Classical Heisenberg spins on the square bilayer, with J₁, J₁′ and J₂

The infinite square bilayer consists of the integer points (x, y, z) with z = 0 or 1, with metric R² = x² + y² + z². Each site has a classical unit vector S in three dimensions, and H = Σ J Sᵢ·Sⱼ, counting each pair once, with couplings labelled by symmetry class.

class | R² | example | pairs per site
1 | 1 | (0,0,0) to (1,0,0), Δz = 0 | 2
1′ | 1 | (0,0,0) to (0,0,1), Δz = ±1 | 1/2
2 | 2 | (0,0,0) to (1,0,1), Δz = ±1 | 2

Bound the ground-state energy per site, E₀, for (J₁, J₁′, J₂) = (−5, −4, 2), (5, 3, 2), (−8, 3, −5) and (10, 11, 4).

The Luttinger–Tisza method relaxes |S| = 1 on every site to ⟨|S|²⟩ = 1 on average. The energy is then a quadratic form in Fourier modes, so E₀ ≥ min λ(k), where λ is the lowest eigenvalue of Λ = ½ Σ J e^(ik·r), summed over the separations r from one sublattice to another. Here k·r = ux + vy, and the sublattices are those of (0,0,0) and (0,0,1). The nonzero upper entries are
Λ₁₁ = Λ₂₂ = J₁(cos u + cos v)
Λ₁₂ = (1/2)J₁′ + J₂(cos u + cos v)

Symmetric points of the zone, with some exact eigenvalues, are:
k₁ = (0°, 0°): (4J₁ − J₁′ − 4J₂)/2, (4J₁ + J₁′ + 4J₂)/2
k₂ = (180°, 0°): −J₁′/2, J₁′/2
k₃ = (180°, 180°): (J₁′ − 4J₁ − 4J₂)/2, (4J₂ − 4J₁ − J₁′)/2

For (−5, −4, 2), in terms of each class's mean C = ⟨Sᵢ·Sⱼ⟩, the energy per site is E = −10C₁ − 2C₁′ + 4C₂ ≥ −16. A squared sum of the spins a, b, c, … of a cluster is never negative, and averaging it over the cluster's symmetry images constrains these means. Brackets give the classes of its pairs.
On the right triangle a (0,0,0), b (1,0,0), c (0,0,1) [ab in class 1; ac in 1′; bc in 2], ⟨|2b + c − a|²⟩ = 6 − 4C₁ − 2C₁′ + 4C₂, so L₁ = 3 − 2C₁ − C₁′ + 2C₂ ≥ 0. So E + 12 = 2L₁ + 6(1 − C₁) ≥ 0.
In floating point, λ = −12, −2, 4 at the symmetric points. The least found is −12, at k₁.
Collinear spins at azimuth k·r + φ on the site at r (one φ for each sublattice), with k = (0°, 0°), φ = (0°, 180°), all at polar angle 90° (as whenever none is given), have C = (1, −1, −1) and E = −12. So E₀ = −12. Relative to the size of the upper bound, the gaps were 33% (bonds) and 0 (squares). The lower bound used only ⟨|S|²⟩ = 1, so it holds for every mode. The uniform mode has eigenvalue −8, so at magnetization M, E ≥ −12 + 4M², and a field h ≥ 8, which adds −hM, saturates the spins.

For (5, 3, 2), E = 10C₁ + (3/2)C₁′ + 4C₂ ≥ −31/2.
On the sites of L₁, ⟨|a + 2b + c|²⟩ = 6 + 4C₁ + 2C₁′ + 4C₂, so L₂ = 3 + 2C₁ + C₁′ + 2C₂ ≥ 0. So E + 25/2 = (3/2)L₂ + 7(1 + C₁) + (1 + C₂) ≥ 0.
Here λ = 9/2, −3/2, −25/2 at the symmetric points. The least found is −25/2, at k₃.
Collinear spins with k = (180°, 180°), φ = (0°, 0°) have C = (−1, 1, −1) and E = −25/2. So E₀ = −25/2. The gaps were 24% (bonds) and 0 (squares).

For (−8, 3, −5), E = −16C₁ + (3/2)C₁′ − 10C₂ ≥ −55/2.
On the sites of L₁, ⟨|a − 2b + c|²⟩ = 6 − 4C₁ + 2C₁′ − 4C₂, so L₃ = 3 − 2C₁ + C₁′ − 2C₂ ≥ 0. So E + 49/2 = (3/2)L₃ + 13(1 − C₁) + 7(1 − C₂) ≥ 0.
Here λ = −49/2, −3/2, 9/2 at the symmetric points. The least found is −49/2, at k₁.
Collinear spins with k = (0°, 0°), φ = (0°, 0°) have C = (1, 1, 1) and E = −49/2. So E₀ = −49/2. The gaps were 12% (bonds) and 0 (squares).

For (10, 11, 4), E = 20C₁ + (11/2)C₁′ + 8C₂ ≥ −67/2.
On the square a (0,0,0), b (1,0,0), c (0,0,1), d (1,0,1) [ab, cd in 1; ac, bd in 1′; ad, bc in 2], ⟨|a + b + c + d|²⟩ = 4 + 4C₁ + 4C₁′ + 4C₂, so L₄ = 1 + C₁ + C₁′ + C₂ ≥ 0. So E + 45/2 = (11/2)L₄ + (29/2)(1 + C₁) + (5/2)(1 + C₂) ≥ 0.
Here λ = 13/2, −11/2, −45/2 at the symmetric points. The least found is −45/2, at k₃.
Collinear spins with k = (180°, 180°), φ = (0°, 0°) have C = (−1, 1, −1) and E = −45/2. So E₀ = −45/2. The gaps were 49% (bonds) and 0 (squares).